Sharing the kinetic energy among the terms of the potential −4/r + r²

In the continuum in three dimensions, H = −∇² + V(r) (ħ = 1, mass ½), with V(r) = −4/r + r². Bound the lowest level E for ℓ = 1, ℓ = 3 and ℓ = 5 by splitting H into two one-term problems. Errors, in brackets, are relative to the kinetic energy.

Bounds are rounded outwards (lower ones down, upper ones up), and the scaled levels ε are rounded down. Errors come from the printed numbers.

Give each term a share x of T = −∇². The lowest level of a sum is at least the sum of the lowest levels, which by scaling are 16ε/x for −4/r and √x ε for r². Each ε is the level for coefficients of unit size. It depends on λ, where the centrifugal term is (λ² − ¼)/r². For −1/r, ε = −1/(1 + 2λ)². For r², ε = 2 + 2λ. The best shares make ⟨T⟩ equal in the pieces' own ground states. Next, λ²/r² can have its own shares y, so that a piece's kinetic part is proportional to x(−d²/dr² − 1/(4r²)) + yλ²/r², and its own λ is λ√(y/x). The best y make the pieces agree on ⟨1/r²⟩ too. Moments are uncertified, as is a piece's slack, which is its energy in the true state minus its lowest level. Errors are measured from the middle of the true level's interval.

For ℓ = 1, λ = 1.5, and the true level has 1.65331 < E < 1.65332, ⟨T⟩ ≈ 3.63 and ⟨1/r²⟩ ≈ 1.08. With ε = −0.0625 and 5, equal shares give −2.000 + 3.536, or E ≥ 1.53 (3.4%), and ⟨T⟩ ≈ 4.00 and 3.54. Shares 0.525 and 0.475 give −1.905 + 3.446, or E ≥ 1.54 (3.1%), with ⟨T⟩ ≈ 3.63 and 3.63, and ⟨1/r²⟩ ≈ 1.21 and 0.967. With both kinds of share:
term | x | y | own λ | ε | level | ⟨1/r²⟩ | share of slack
−4/r | 0.29 | 0.626 | 2.2038 | −0.0341963 | −1.8867 | 1.09 | 69%
r² | 0.71 | 0.374 | 1.0887 | 4.17734 | 3.5199 | 1.09 | 31%
This sums to E ≥ 1.633 (0.56%), so y removes 82% of the error. The radial function r exp(−½(r/b)²) has ⟨H⟩ ≈ 2.5/b² − 3.00901/b + 2.5b². At b = 0.839 that is 3.5515 − 3.5864 + 1.7598, so E ≤ 1.725 (2.0%). The radial function r exp(−½(r/b)^1.5) has ⟨H⟩ ≈ 1.2148335/b² − 2.166292/b + 5.29538b². At b = 0.578 that is 3.636312 − 3.747910 + 1.769102, so E ≤ 1.6576 (0.12%).

For ℓ = 3, λ = 3.5, and the true level has 6.865236 < E < 6.865237, ⟨T⟩ ≈ 5.09 and ⟨1/r²⟩ ≈ 0.330. With ε = −0.015625 and 9, equal shares give −0.500 + 6.364, or E ≥ 5.86 (20%), and ⟨T⟩ ≈ 1.00 and 6.36. Shares 0.221 and 0.779 give −1.1312 + 7.9435, or E ≥ 6.812 (1.0%), with ⟨T⟩ ≈ 5.12 and 5.10, and ⟨1/r²⟩ ≈ 0.366 and 0.324. With both kinds of share:
term | x | y | own λ | ε | level | ⟨1/r²⟩
−4/r | 0.078 | 0.253 | 6.3035 | −0.00540104 | −1.10791 | 0.331
r² | 0.922 | 0.747 | 3.1504 | 8.30075 | 7.97045 | 0.331
This sums to E ≥ 6.8625 (0.054%), so y removes 95% of the error. The radial function r³ exp(−½(r/b)^1.8) has ⟨H⟩ ≈ 3.354407/b² − 1.7953558/b + 6.050364b². At b = 0.812 that is 5.087492 − 2.211029 + 3.989271, so E ≤ 6.86574 (0.0099%).

For ℓ = 5, λ = 5.5, and the true level has 11.3024832 < E < 11.3024833, ⟨T⟩ ≈ 6.95 and ⟨1/r²⟩ ≈ 0.196. With ε = −1/144 and 13, equal shares give −0.222 + 9.192, or E ≥ 8.97 (34%), and ⟨T⟩ ≈ 0.444 and 9.19. Shares 0.126 and 0.874 give −0.8818 + 12.1534, or E ≥ 11.271 (0.45%), with ⟨T⟩ ≈ 7.00 and 6.95, and ⟨1/r²⟩ ≈ 0.212 and 0.194. With both kinds of share:
term | x | y | own λ | ε | level | ⟨1/r²⟩
−4/r | 0.039 | 0.139 | 10.383 | −0.00211065 | −0.865908 | 0.196
r² | 0.961 | 0.861 | 5.2060 | 12.4119 | 12.167461 | 0.196
This sums to E ≥ 11.30155 (0.013%), so y removes 97% of the error. The radial function r⁵ exp(−½(r/b)^1.9) has ⟨H⟩ ≈ 5.56073043/b² − 1.5464403/b + 7.6007855b². At b = 0.895 that is 6.9420186 − 1.7278663 + 6.0884192, so E ≤ 11.302572 (0.0013%).